Ising model on the honeycomb lattice, with J₁, J₂, W₁, W₂ and h

The infinite honeycomb lattice consists of the integer points (x, y) with x − y not divisible by 3, with metric R² = x² + xy + y². Each site has a spin σ = ±1, and H = Σ J σᵢσⱼ + Σ W σᵢσⱼσₖ − Σ h σᵢ, counting each pair once, with couplings labelled by symmetry class. W₁ acts on every image of the triangle (1,0), (2,0), (0,1) (3 per site). W₂ acts on every image of the right triangle (−1,0), (1,0), (0,1) (6 per site).

class | R² | example | pairs per site
1 | 1 | (1,0) to (0,1) | 3/2
2 | 3 | (2,0) to (0,1) | 3

Bound the ground-state energy per site, E₀, for (J₁, J₂, W₁, W₂, h) = (5, 2, −1, 1, 14), (5, 1, 1, −1, 4), (5, 3, −2, 1, 23), (20, 5, 1, 1, 29) and (10, 3, −1, 1, 1).

With spatial averages M = ⟨σ⟩, C = ⟨σᵢσⱼ⟩ and T = ⟨σᵢσⱼσₖ⟩, the energy per site is E = (3/2)J₁C₁ + 3J₂C₂ + 3W₁T₁ + 6W₂T₂ − hM. An inequality that holds in every state of a small cluster can be averaged over all the cluster's symmetry images. That makes it a linear constraint on these moments in any configuration, periodic or not. Below, a, b, c, … are the values on a cluster's sites, in order, and brackets give the classes of their pairs. Each step adds a constraint that the last optimum violates, and minimizes E again. The steps were picked from a wider search, with the final certificate known.

For (5, 2, −1, 1, 14), E = −14M + (15/2)C₁ + 6C₂ − 3T₁ + 6T₂. Term by term, E ≥ −73/2 at the moments (M, C₁, C₂, T₁, T₂) = (1, −1, −1, 1, −1).
On the pair a (1,0), b (0,1) [in class 1], L₁ = ⟨(1−a)(1−b)⟩ = 1 − 2M + C₁ ≥ 0. It was −2 at the last optimum; now linear programming gives E ≥ −45/2 at (0, −1, −1, 1, −1).
On the triangle a (1,0), b (2,0), c (0,1) [ab, ac in class 1; bc in 2; abc in T₁], L₂ = ⟨(1−a)(1−b)(1−c)⟩ = 1 − 3M + 2C₁ + C₂ − T₁ ≥ 0. It was −3; now E ≥ −31/2 at (1, 1, −1, −1, −1).
On (2,0), (0,1) [in class 2], L₃ = ⟨(1−a)(1−b)⟩ = 1 − 2M + C₂ ≥ 0. It was −2; now E ≥ −51/4 at (0, −1/2, −1, −1, −1).
On a (1,0), b (2,0), c (0,1), d (2,1), e (0,2), add these lines, whose means follow the arrows:
  −(d + e) − 2a → −4M
  2(ad + ae) → 4C₂
  2abc + abd + ace → 4T₁
  2(bde + cde) + abe + acd + bcd + bce → 8T₂
Over 2⁵ states the least sum is −4, so L₄ = 1 − M + C₂ + T₁ + 2T₂ ≥ 0. It was −3; now E ≥ −19/2 at (1, 1, 1, 1, −1).
On a (1,0), b (2,0), c (0,1), d (0,2), add:
  −(b + d) → −2M
  2ac − (ab + cd) → 0, in class 1
  −(ad + bc) → −2C₂
  −(abc + acd) → −2T₁
  2(abd + bcd) → 4T₂
Over 2⁴ states the least sum is −2, so L₅ = 1 − M − C₂ − T₁ + 2T₂ ≥ 0. It was −4; now E ≥ −17/2 at (−1, −1, −1, 1, −1).
On the centred triangle a (1,−1), b (1,0), c (2,0), d (0,1) [ac, ad, cd in class 2; abc, abd, bcd in T₁], ⟨(1−a)(1−b)(1−c)(1−d) + (1+a)(1−b)(1+c)(1+d)⟩ = 2 − 2M + 6C₂ − 6T₁, so L₆ = 1 − M + 3C₂ − 3T₁ ≥ 0. It was −4; now E ≥ −29/4 at (−1/2, −1, −1/4, 1/4, −3/4).
On the sites of L₄, add:
  −a → −M
  bd + ce → 2C₁
  ad + ae + bc → 3C₂
  abc → T₁
  2(bde + cde) + abe + acd + bcd + bce → 8T₂
Over 2⁵ states the least sum is −3, so L₇ = 3 − M + 2C₁ + 3C₂ + T₁ + 8T₂ ≥ 0. It was −5; now E ≥ −41/6 at (1/3, 1/9, −1/9, 1/9, −1/3).
The certificate is E + 41/6 = (11/3)L₂ + 2L₄ + (2/3)L₅ + (1/4)L₆ + (1/12)L₇, in which no term is negative. From above, a search of periodic cells suggests σ = −1 only at (−1,0), (0,1), (0,2), (1,3), with periods (3,−3), (3,3) (12-site cell). Per cell 8 of 18 and 20 of 36 pairs are antiparallel, which matches the optimum, so E₀ = −41/6.
Relative to the ordering energy (a uniformly random configuration’s energy minus this one’s), 41/6, the gap went 434%, 229%, 127%, 87%, 39%, 24%, 6.1%, 0, and dropping one constraint reopens it to 39% (L₂), 6.5% (L₄), 39% (L₅), 4.9% (L₆) or 6.1% (L₇). For general couplings the multipliers are (5J₁ − J₂ + W₁ − 6W₂ + 2h)/12 on L₂, (J₂ + 2W₁ + h − 2J₁)/2 on L₄, (6W₂ + h − 2J₁ − 5J₂ − 4W₁)/6 on L₅, (2J₂ − J₁ − 2W₁)/4 on L₆ and (4J₁ + J₂ − W₁ + 6W₂ − 2h)/12 on L₇. Varying h alone, the proof holds for 10 ≤ h ≤ 29/2.

For (5, 1, 1, −1, 4), E = −4M + (15/2)C₁ + 3C₂ + 3T₁ − 6T₂. With L₁ to L₇, E ≥ −109/6 at (−1/3, −1, −1, −1, 1).
On (1,0), (2,0), (0,1) [ab, ac in 1; bc in 2], ⟨(a+b+c)²⟩ = 3 + 4C₁ + 2C₂ ≥ 1, as the sum is odd, so L₈ = 1 + 2C₁ + C₂ ≥ 0. It was −2; now E ≥ −83/6 at (1/3, −1/3, −1/3, −1, 1).
On the centred triangle a (1,−1), b (1,0), c (2,0), d (0,1) [ab, bc, bd in 1; ac, ad, cd in 2], ⟨(a+b+c+d−1)²⟩ = 5 − 8M + 6C₁ + 6C₂ ≥ 1, so L₉ = 2 − 4M + 3C₁ + 3C₂ ≥ 0. It was −4/3; now E ≥ −137/10 at (1/5, −3/5, 1/5, −1, 1).
On the sites of L₅, add:
  b + d → 2M
  2ac − (ab + cd) → 0, in class 1
  −(ad + bc) → −2C₂
  abc + acd → 2T₁
  −2(abd + bcd) → −4T₂
Over 2⁴ states the least sum is −2, so L₁₀ = 1 + M − C₂ + T₁ − 2T₂ ≥ 0. It was −2; now E ≥ −77/10 at (1/5, −3/5, 1/5, −1, 0).
On a (1,−1), b (−1,0), c (1,0), d (2,0), e (0,1), f (−1,3), add:
  3d + 2e + a + c − 2f − 6b → −M
  5ac + 4ce + cd → 10C₁
  4ae + ad − 2(be + ef) → C₂
  2(bf + df) − 4bd → 0, in a further class 5, with R² = 9
  5acd + 4cde + 2ace → 11T₁
  −4bce − 6abc → −10T₂
Over 2⁶ states the least sum is −13, so L₁₁ = 13 − M + 10C₁ + C₂ + 11T₁ − 10T₂ ≥ 0. It was −4; now E ≥ −61/8 at (1/8, −1/2, 0, −3/8, 3/8).
On the sites of L₅, add:
  −(b + d) → −2M
  2ac + ab + cd → 4C₁
  ad + bc → 2C₂
  −(abc + acd) → −2T₁
  −2(abd + bcd) → −4T₂
Over 2⁴ states the least sum is −2, so L₁₂ = 1 − M + 2C₁ + C₂ − T₁ − 2T₂ ≥ 0. It was −1/2; now E ≥ −43/6 at (1/3, −1/3, 1/9, −5/9, 1/3).
The certificate is E + 43/6 = (1/6)L₁ + (2/3)L₉ + (1/3)L₁₀ + (1/3)L₁₁ + L₁₂. Take σ = −1 only at (0,−1), (5,0), (0,1), (2,1), (1,3), (1,5), with periods (3,3), (−3,6) (18-site 3×3 cell). Per cell 18 of 27 and 24 of 54 pairs are antiparallel, which matches the optimum, so E₀ = −43/6.
Relative to the ordering energy, 43/6, the gap went 153%, 93%, 91%, 7.4%, 6.4%, 0, and dropping one constraint reopens it to 7.9% (L₉), 1.2% (L₁₀), 7.4% (L₁₁) or 6.4% (L₁₂). Dropping just L₁ costs nothing. The simpler choice of σ = −1 only at (0,1), (2,1), with periods (2,2), (−2,4) (8-site 2×2 cell) has moments (1/2, 0, 0, −1/2, 1/2), so the certificate's nonzero term is L₁₁ = 2, and it lies (1/3)·2 = 2/3 above the lower bound.

For (5, 3, −2, 1, 23), E = −23M + (15/2)C₁ + 9C₂ − 6T₁ + 6T₂. With L₁ to L₁₂, E ≥ −251/22 at (5/11, 3/11, −1/11, 1/11, −3/11).
On the regular hexagon a (1,0), b (2,0), c (0,1), d (2,1), e (0,2), f (1,2), add:
  −6(a + b + c + d + e + f) → −36M
  −2(ab + ac + bd + ce + df + ef) → −12C₁
  2(ad + ae + bc + bf + cf + de) → 12C₂
  4(abc + abd + ace + bdf + cef + def) → 24T₁
  3(abe + abf + acd + acf + adf + aef + bcd + bce + bde + bef + cde + cdf) → 36T₂
Over 2⁶ states the least sum is −24, so L₁₃ = 2 − 3M − C₁ + C₂ + 2T₁ + 3T₂ ≥ 0. It was −4/11; now E ≥ −11 at (1/2, 1/3, 0, 1/6, −1/6).
The certificate is E + 11 = (69/16)L₂ + (9/4)L₃ + (21/16)L₅ + (7/8)L₆ + (9/8)L₁₃. Take σ = −1 only at (1,0), (0,1), with periods (2,2), (−2,4) (8-site 2×2 cell). Per cell 4 of 12 and 12 of 24 pairs are antiparallel, which matches the optimum, so E₀ = −11.
Relative to the ordering energy, 11, the gap went 3.7%, 0, and dropping one constraint reopens it to 23% (L₂), 14% (L₃), 32% (L₅), 22% (L₆) or 3.7% (L₁₃). For general couplings the multipliers are (14J₁ + 6J₂ + 5W₁ + 14W₂ − h)/16 on L₂, (3h − 6J₁ − 6J₂ − 3W₁ − 18W₂)/4 on L₃, (6W₂ + 3h − 6J₁ − 18J₂ − 15W₁)/16 on L₅, (6J₂ − 3W₁ + 6W₂ − h)/8 on L₆ and (2J₁ + 6J₂ + 5W₁ + 14W₂ − h)/8 on L₁₃. Varying J₂ alone, the proof holds for 11/6 ≤ J₂ ≤ 25/6. Below 11/6 the structure is beaten by σ = −1 only at (1,0), with periods (3,0), (0,3) (6-site √3×√3 cell), with moments (2/3, 1/3, 1/3, 0, 0). Above 25/6 it is beaten by σ = −1 only where x ≡ 0 mod 3 (6-site √3×√3 cell), with moments (1/3, 1/9, −1/3, −1/9, −1/9).

For (20, 5, 1, 1, 29), E = −29M + 30C₁ + 15C₂ + 3T₁ + 6T₂. With L₁ to L₁₃, E ≥ −119/5 at (1/5, −3/5, 1/5, −3/4, −1/8).
On the sites of L₅, add:
  b + d → 2M
  2ac + ab + cd → 4C₁
  ad + bc → 2C₂
  abc + acd → 2T₁
  2(abd + bcd) → 4T₂
Over 2⁴ states the least sum is −2, so L₁₄ = 1 + M + 2C₁ + C₂ + T₁ + 2T₂ ≥ 0. It was −4/5; now E ≥ −359/17 at (4/17, −9/17, 3/17, −10/17, 2/17).
On a cluster of 10 sites, optimized weights (not listed), checked on all 2¹⁰ states, give L₁₅ = 6 + 5M + 7C₁ + 5C₂ + 7T₁ − 6T₂ ≥ 0. It was −8/17; now E ≥ −21 at (1/4, −1/2, 1/6, −7/12, 1/12).
The certificate is E + 21 = (33/4)L₁ + (5/2)L₂ + (5/2)L₉ + (15/4)L₁₄ + (1/4)L₁₅. Take σ = −1 only where 2x − 5y ≡ 1, 2, 5, 13, 16, 17 mod 24 (16-site cell). Per cell 18 of 24 and 20 of 48 pairs are antiparallel, which matches the optimum, so E₀ = −21.
Relative to the ordering energy, 21, the gap went 13%, 0.56%, 0, and dropping one constraint reopens it to 8.2% (L₁), 1.9% (L₂), 5.3% (L₉), 13% (L₁₄) or 0.56% (L₁₅). As C₁ = −1/2 + (1/16)L₁ + (5/8)L₂ − (3/8)L₉ + (3/16)L₁₄ + (1/16)L₁₅, any configuration within ε of E₀ has −1/2 − (3/20)ε ≤ C₁ ≤ −1/2 + (1/4)ε.

For (10, 3, −1, 1, 1), E = −M + 15C₁ + 9C₂ − 3T₁ + 6T₂. With L₁ to L₁₅, E ≥ −10 at (−1/5, −3/5, 1/5, 3/5, −1/5).
On a cluster of 10 sites, optimized weights (not listed), checked on all 2¹⁰ states, give L₁₆ = 6 − 5M + 7C₁ + 5C₂ − 7T₁ + 6T₂ ≥ 0. It was −8/5; now E ≥ −142/15 at (−13/15, −31/45, 17/45, 1, −1/15).
On (−1,0), (1,0), (0,1) [bc in class 1; abc in T₂], ⟨(1+a)(1−b)(1−c) + (1+a)(1+b)(1+c)⟩ = 2 + 2M + 2C₁ + 2T₂, so L₁₇ = 1 + M + C₁ + T₂ ≥ 0. It was −28/45; now E ≥ −286/31 at (−11/31, −17/31, 3/31, 17/31, −3/31).
On the sites of L₉, ⟨(a+b+c+d+1)²⟩ = 5 + 8M + 6C₁ + 6C₂ ≥ 1, so L₁₈ = 2 + 4M + 3C₁ + 3C₂ ≥ 0. It was −24/31; now E ≥ −82/9 at (−1/9, −13/27, −1/27, 1/3, −1/9).
The certificate is E + 82/9 = (4/9)L₂ + (28/9)L₈ + (4/3)L₁₄ + (5/9)L₁₆ + (4/9)L₁₈. Take σ = +1 only at (0,−1), (1,0), (5,0), (0,1), (2,1), (1,3), (0,4), (1,5), with periods (3,3), (−3,6) (18-site 3×3 cell). Per cell 20 of 27 and 28 of 54 pairs are antiparallel, which matches the optimum, so E₀ = −82/9.
Relative to the ordering energy, 82/9, the gap went 9.8%, 3.9%, 1.3%, 0, and dropping one constraint reopens it to 7.1% (L₁₄), 9.8% (L₁₆) or 1.3% (L₁₈). Dropping just L₂ or L₈ costs nothing. The simpler choice of σ = −1 only where x + y ≡ 0 mod 2 (4-site cell) has moments (0, −1/3, −1/3, 0, 0), so the certificate's nonzero term is L₁₆ = 2, and it lies (5/9)·2 = 10/9 above the lower bound.

The searches whose results were kept took 2 s.